Grand potential of free fermions on the body-centred cubic lattice with two types of bond at T = 1/2

The infinite body-centred cubic lattice has a site at each integer (r₁,r₂,r₃). Sites that differ by (1,0,0) or (0,1,0) share a bond of type 1, and those that differ by (0,0,1) or (1,1,1) share a bond of type 2. Spinless fermions hop with the one-particle matrix h, whose elements are −1 on type 1 and −2 on type 2, with site energies 1 measured from the chemical potential. With Boltzmann's constant 1, bound W = 1/2 − T ln 2 − Ω, where Ω is the grand potential per site.

Bounds are rounded outwards (lower ones down, upper ones up), and the gaps between them come from the printed numbers.

Over h's eigenvalues ε, Ω = ⟨ε⟩/2 − T⟨ln 2cosh(ε/2T)⟩. So W is the mean of g(x) = (1/2) ln cosh(√x) over the spectrum of x = h². As a sum of T ln(1 + x/ν²) over Matsubara frequencies ν, g has derivatives of alternating sign. The largest absolute row sum of h is 13, so x ≤ 169.

Summing the squares in a row of hᵏ gives the diagonal of h²ᵏ.
h²: 4×2² + 5×1² = 21; h⁴: 21² + 2×10² + 6×8² + 16×4² + 6×2² + 4×1² = 1309; h⁶: 4×114² + 4×84² + 61² + 12×36² + 2×30² + 4×27² + 10×24² + 8×18² + 20×12² + 4×8² + 10×6² + 8×3² + 4×1² = 116121.

For k = 0, 1, …, the moments mₖ = ⟨xᵏ⟩ begin 1, 21, 1309, 116121, 12240621, 1430310481, 179022119761, 23531536912989. The means of (169 − x)xᵏ begin 148, 2240, 105100, 7383828, 638354468, 62700351528.

A Gauss, Radau or Lobatto rule replaces the spectrum by a few weighted nodes with the same moments up to order K, fixing none, one or both ends of x's range as nodes. The others are the roots of a polynomial that is orthogonal under the weight which vanishes at those ends. The rule integrates a Hermite interpolant of g, whose remainder has one sign, so rules with a node at 0 give lower bounds and the others upper bounds.
K = 1: Lobatto gives (148/169) g(0) + (21/169) g(169), so W ≥ 0.764.
   Gauss gives g(21), so W ≤ 1.945.
K = 2: Radau gives (124/187) g(0) + (63/187) g(187/3), so W ≥ 1.213.
   Radau gives 0.9619 g(560/37) + (217/5693) g(169) ≈ 1.538 + 0.235, so W ≤ 1.773.
K = 3: Lobatto gives 0.5932 g(0) + 0.39106 g(5255/112) + 0.01569 g(169) ≈ 0 + 1.2038 + 0.0965, so W ≥ 1.300.
   Gauss, from the roots of 217x² − 22158x + 181265, gives 0.8571 g(8.968) + 0.14294 g(93.142) ≈ 0.9874 + 0.6402, so W ≤ 1.628.
K = 4: Radau, from the roots of 181265x² − 26262663x + 634721562, gives 0.5049 g(0) + 0.4254 g(30.65) + 0.06968 g(114.2) ≈ 0 + 1.030 + 0.348, so W ≥ 1.378.
   Radau, from the roots of 658575x² − 53586409x + 343360295, gives 0.803439 g(7.01185) + 0.188626 g(74.3554) + 0.007935 g(169) ≈ 0.78731 + 0.74788 + 0.04883, so W ≤ 1.585.

Gaps are relative to the last row's midpoint, W ≈ 1.48, and some odd K are skipped.
K | W ≥ | W ≤ | gap/W
5 | 1.409 | 1.547 | 9.3%
6 | 1.434 | 1.529 | 6.4%
7 | 1.447 | 1.513 | 4.5%
8 | 1.458 | 1.505 | 3.2%
10 | 1.470 | 1.494 | 1.6%
12 | 1.475 | 1.489 | 0.95%
14 | 1.4788 | 1.4858 | 0.47%
These rules and 14 exact moments took 0.1 s. The high-temperature series begins 21/4 − 1309/24 + 38707/30 − 23121173/560 ≈ −40047, with growing terms. Over a range of T, K = 8 gives:
T | W ≥ | W ≤
2 | 0.92071 | 0.92086
1 | 1.2434 | 1.2507
1/2 | 1.458 | 1.505
1/4 | 1.572 | 1.669
1/8 | 1.629 | 1.755

The derivatives of ½√x tanh(√x/2T) and of √x alternate too. At K = 14, the first gives the energy −1.264 ≤ ⟨H − μN⟩ ≤ −1.235 per site, hence for the entropy s = (⟨H − μN⟩ − Ω)/T, 0.122 ≤ s ≤ 0.195. The second gives −1.311 ≤ Ω ≤ −1.244 at T = 0.